Young-diagram inequalities for an SU(3) strip with five sites and one hexagon per cell

For each n ∈ ℤ, the sites aₙ, bₙ, cₙ, dₙ and fₙ have three states (colours), P swaps two sites, and

H = Σₙ [P(aₙ, bₙ) + P(fₙ, aₙ₊₁) + P(aₙ, cₙ) + P(cₙ, aₙ₊₁) + P(bₙ, dₙ) + P(dₙ, fₙ)].

Bound the ground-state energy per cell, e, in exact rationals.

Bounds and percentage ranges are rounded outwards (lower ends down, upper ends up), but values after ≈ are rounded to the nearest. The gap and percentages come from the printed bounds.

Averaged over n, let x = ⟨P(aₙ, bₙ) + P(fₙ, aₙ₊₁)⟩/2, y = ⟨P(aₙ, cₙ) + P(cₙ, aₙ₊₁)⟩/2 and z = ⟨P(bₙ, dₙ) + P(dₙ, fₙ)⟩/2, so that e = 2x + 2y + 2z. A block here is two groups of sites, with one coupling inside each and one between them. The sum P(A) of all swaps in a group equals Σ(column − row) over the boxes of its Young diagram, which has at most three rows and is written by row lengths. The swaps across are P(A; B) = P(A ∪ B) − P(A) − P(B), and α⊗β → γ gives the diagrams of A, B and A ∪ B. A block's lowest level, averaged over its images under the lattice's symmetries, is a linear inequality on the means, and a linear program combines these.

Single bonds give x ≥ −1, y ≥ −1 and z ≥ −1, so e ≥ −2 − 2 − 2 = −6. Such blocks of three gain nothing in x, y and z alone.

Blocks of four sites:
- P(f₁, b₂, c₂; a₂) is least for [21]⊗[1] → [211], at −2 − 0 = −2, so 2x + y ≥ −2 (the last optimum had −3).
- P(c₁, f₁, c₂; a₂) is least for [21]⊗[1] → [211], at −2 − 0 = −2, so x + 2y ≥ −2 (was −3).
Then e = (2/3)(2x + y) + (2/3)(x + 2y) + 2z ≥ −4/3 − 4/3 − 2 = −14/3 ≈ −4.6667. An optimal point is x = −2/3, y = −2/3, z = −1.

Blocks of five sites:
- P(c₁, f₁, b₂, c₂; a₂) is least for [22]⊗[1] → [221], at −2 − 0 = −2, tied with [31]⊗[1] → [311], so x + y ≥ −1 (was −4/3).
Then e = 2(x + y) + 2z ≥ −2 − 2 = −4. An optimal point is x = −1, y = 0, z = −1. Such blocks of six gain nothing in x, y and z alone.

All two-group blocks of up to six among seven consecutive sites (ordered a₁, b₁, c₁, d₁, f₁, a₂, …), with 19 unknowns, stay at −4.

From above, take products of antisymmetrized blocks. A swap is −1 inside one, and between blocks its mean is the chance of equal colours. Periods of 1 and 2 cells were searched.
- Single sites, repeated every cell: give colour 1 to a₁, d₁ and colour 2 to b₁, c₁, f₁. Then x = 0, y = 0 and z = 0, so e ≤ 0.
- Pairs, repeated every cell: antisymmetrize a₁b₁ in colours {1, 2} and d₁f₁ in colours {1, 3}; give colour 3 to c₁. Then x = (−1 + 1/4)/2 = −3/8, y = 0 and z = (−1 + 1/4)/2 = −3/8, so e ≤ −3/2 = −1.5.
- Up to three sites, repeated every two cells: antisymmetrize a₁c₁ in colours {1, 2}, b₁d₁f₁ in a singlet, a₂c₂ in colours {1, 3} and b₂d₂f₂ in a singlet. Then x = 1/3, y = (−2×1 + 2×1/4)/4 = −3/8 and z = −1, so e ≤ −25/12 ≈ −2.0833.

Numerically, weighted clusters of 9 sites certify e ≥ −3.644 (0.4 s for the best cluster tried), and a matrix-product state of bond dimension 32 certifies e ≤ −3.397 (3 s). The gap between the rational bounds −4 and −25/12 is 1.92, about 36% of the best upper bound's depth below the infinite-temperature energy of 2. By the numerical bounds, the rational lower bound's own error is 18 to 32% of that gap.

The matrix-product state has x = −0.314, y = −0.520 and z = −0.865 (uncertified). Its excess over −4, which includes its own error, is the sum of each inequality's slack times its multiplier:

inequality | slack | multiplier | product
x + y ≥ −1 | 0.166 | 2 | 0.332
z ≥ −1 | 0.135 | 2 | 0.270

These products, from the rounded means, add up to 0.602.